Cutting a 12-site piece of the triangular lattice into fragments: lower bounds in the Hubbard model

The sites, with one orbital each, lie on a triangular grid:

   1   2           3
 4   5   6   7   8   9
      10  11  12

The 20 nearest-neighbour bonds are 1–2, 4–5–6–7–8–9, 10–11–12, 1–4, 1–5, 2–5, 2–6, 3–8, 3–9, 5–10, 6–10, 6–11, 7–11, 7–12 and 8–12. The Hamiltonian is H = −t Σ hᵢⱼ + Σ εᵢnᵢ + U Σ nᵢ↑nᵢ↓, where hᵢⱼ = Σσ (c†ᵢσ cⱼσ + h.c.) hops along a bond. Here t = 1 and U = 4, so energies are in units of t. The site energy εᵢ is 2 on site 7, and 0 elsewhere.

We bound E₀, the lowest energy of this finite lattice model with 11 electrons, using interacting pieces of at most six sites.

Bounds are rounded outwards (lower ones down, upper ones up), unless marked “about”. Gaps and percentages come from the printed numbers.

From above, the best determinant found gives −7.671 and a Lanczos vector of spin 1/2 over 731,808 determinants gives E₀ ≤ −9.213, with a hopping energy of −15.3. For a lower bound, put xᵢ = nᵢ − 1 and qᵢ = xᵢ²/2. Since Σxᵢ = −1, the on-site terms equal 4Σqᵢ + 2x₇, and any multiple μ(Σxᵢ + 1) can be subtracted. If H is cut into pieces, E₀ is at least the sum of their lowest eigenvalues, each taken over all electron numbers N and spins S (Anderson's bound).

Start with the stars (a site and its neighbours). A piece that lies inside a larger one is dropped. Each term is shared equally among those of the five pieces that contain it. Here μ = 0.

piece | how many | N, S | energy ≥
−(h₁₂ + h₁₄ + h₁₅ + h₄₅) − (1/2)(h₂₅ + h₂₆ + h₅₆ + h₅,₁₀) − (1/3)h₆,₁₀ + 4(q₁ + q₄) + 2(q₂ + q₅) + q₆ + (4/3)q₁₀ | 1 | 6, 0 | −3.361
−(1/2)(h₂₅ + h₂₆ + h₅₆ + h₅,₁₀ + h₁₀,₁₁) − (1/3)(h₆₇ + h₆,₁₀ + h₆,₁₁ + h₇,₁₁) + 2(q₂ + q₅) + q₆ + q₇ + (4/3)(q₁₀ + q₁₁) + (1/2)x₇ | 1 | 5, 1/2 | −2.086
−(h₃₈ + h₃₉ + h₈₉) − (1/2)(h₇₈ + h₈,₁₂) − (1/3)h₇,₁₂ + 4(q₃ + q₉) + q₇ + 2q₈ + (4/3)q₁₂ + (1/2)x₇ | 1 | 4, 0 | −2.665
−(1/3)(h₆₇ + h₆,₁₁ + h₇,₁₁ + h₇,₁₂) − (1/2)(h₇₈ + h₈,₁₂ + h₁₁,₁₂) + q₆ + q₇ + 2q₈ + (4/3)(q₁₁ + q₁₂) + (1/2)x₇ | 1 | 4, 0 | −1.698
−(1/3)(h₆₇ + h₆,₁₀ + h₆,₁₁ + h₇,₁₁ + h₇,₁₂) − (1/2)(h₁₀,₁₁ + h₁₁,₁₂) + q₆ + q₇ + (4/3)(q₁₀ + q₁₁ + q₁₂) + (1/2)x₇ | 1 | 4, 0 | −1.576

So E₀ ≥ −3.361 − 2.086 − 2.665 − 1.698 − 1.576 = −11.386. The pieces' ground states disagree: ⟨h₂₅⟩ is 0.09 in {1, 2, 4, 5, 6, 10} but 1.18 in {2, 5, 6, 7, 10, 11} (the symmetry-averaged trial state has 0.39), and ⟨q₆⟩ is 0.114 in {6, 7, 8, 11, 12} but 0.227 in {2, 5, 6, 7, 10, 11} (the trial state has 0.155). Moving a little of a term to the piece where it contributes the higher energy raises the sum.

The next table tunes the shares, then adds a free-electron piece that spans the whole graph (its minimum is −Σ|one-electron levels|), and then lets overlapping pieces trade terms Sᵢ·Sⱼ, xᵢxⱼ and longer hops that cancel in the sum. Each entry has its own tuned μ.

pieces | how many | sites in each | equal | tuned | free piece | trades | gap/hopping energy | seconds
bonds | 20 | 2 | −27.70 | −27.26 | −15.25 | −15.25 | 39% | 1.9
stars | 5 | 5–6 | −11.35 | −10.29 | −10.29 | −10.11 | 5.9% | 11
connected triples | 35 | 3 | −19.31 | −14.56 | −12.73 | −12.39 | 21% | 10
triangles | 9 | 3 | −15.79 | −15.13 | −12.86 | −12.85 | 24% | 0.8
connected sets of four | 59 | 4 | −17.82 | −11.26 | −11.20 | −10.95 | 11% | 96
fused triangles (joined in pairs where they share a bond) | 8 | 3–4 | −12.52 | −11.42 | −11.29 | −11.15 | 13% | 1.8

For the stars, the three steps remove 50%, 0% and 8% of the equal shares' gap. Without the free piece, the tuned bonds do worse than simply dropping U, which gives about −16.94.

Here is a whole certificate on the stars, with the shares from the column “tuned” rounded. Here μ = 0.2, which leaves a constant of −0.2. One piece is left with no terms. A piece's slack is its mean in the trial state less its bound.

piece | copies | N, S | energy ≥ | slack
−(h₁₂ + h₁₄ + h₁₅ + h₄₅) − 0.8h₂₅ − 0.5h₂₆ − 0.4h₅₆ − 0.2h₅,₁₀ + 4(q₁ + q₄) + 3.1q₂ + 2.9q₅ + 0.5q₆ + 0.2q₁₀ − 0.2(x₁ + x₄) − 0.4x₂ − 0.3x₅ − 0.1x₆ + 0.1x₁₀ | 1 | 6, 0 | −2.688 | 0.202
−0.2h₂₅ − 0.5(h₂₆ + h₆₇) − 0.6h₅₆ − 0.8(h₅,₁₀ + h₆,₁₁) − (h₆,₁₀ + h₁₀,₁₁) − 0.3h₇,₁₁ + 0.9q₂ + 1.1q₅ + 3.4q₆ + 0.5q₇ + 3.8q₁₀ + 2.5q₁₁ + 0.2x₂ + 0.1(x₅ + x₁₁) − 0.2x₆ + 0.4x₇ − 0.3x₁₀ | 1 | 5, 1/2 | −2.832 | 0.478
−(h₃₈ + h₃₉ + h₈₉) − 0.1h₇₈ − 0.2h₈,₁₂ + 4(q₃ + q₉) + 2.4q₈ + 0.1q₁₂ − 0.2(x₃ + x₉) − 0.1x₈ + 0.1x₁₂ | 1 | 4, 0 | −1.629 | 0.115
−0.5h₆₇ − 0.2h₆,₁₁ − 0.9h₇₈ − 0.7h₇,₁₁ − (h₇,₁₂ + h₁₁,₁₂) − 0.8h₈,₁₂ + 0.1q₆ + 3.5q₇ + 1.6q₈ + 1.5q₁₁ + 3.9q₁₂ + 0.1x₆ + 1.4x₇ − 0.1x₈ − 0.3(x₁₁ + x₁₂) | 1 | 4, 0 | −3.004 | 0.344

So E₀ ≥ −0.2 − 2.688 − 2.832 − 1.629 − 3.004 = −10.353. The slacks add up to 1.139, which is this certificate's gap up to rounding, and 42% of that lies in the piece on {2, 5, 6, 7, 10, 11}. The best entry in the table of all the cuts gives −10.11 ≤ E₀ ≤ −9.213.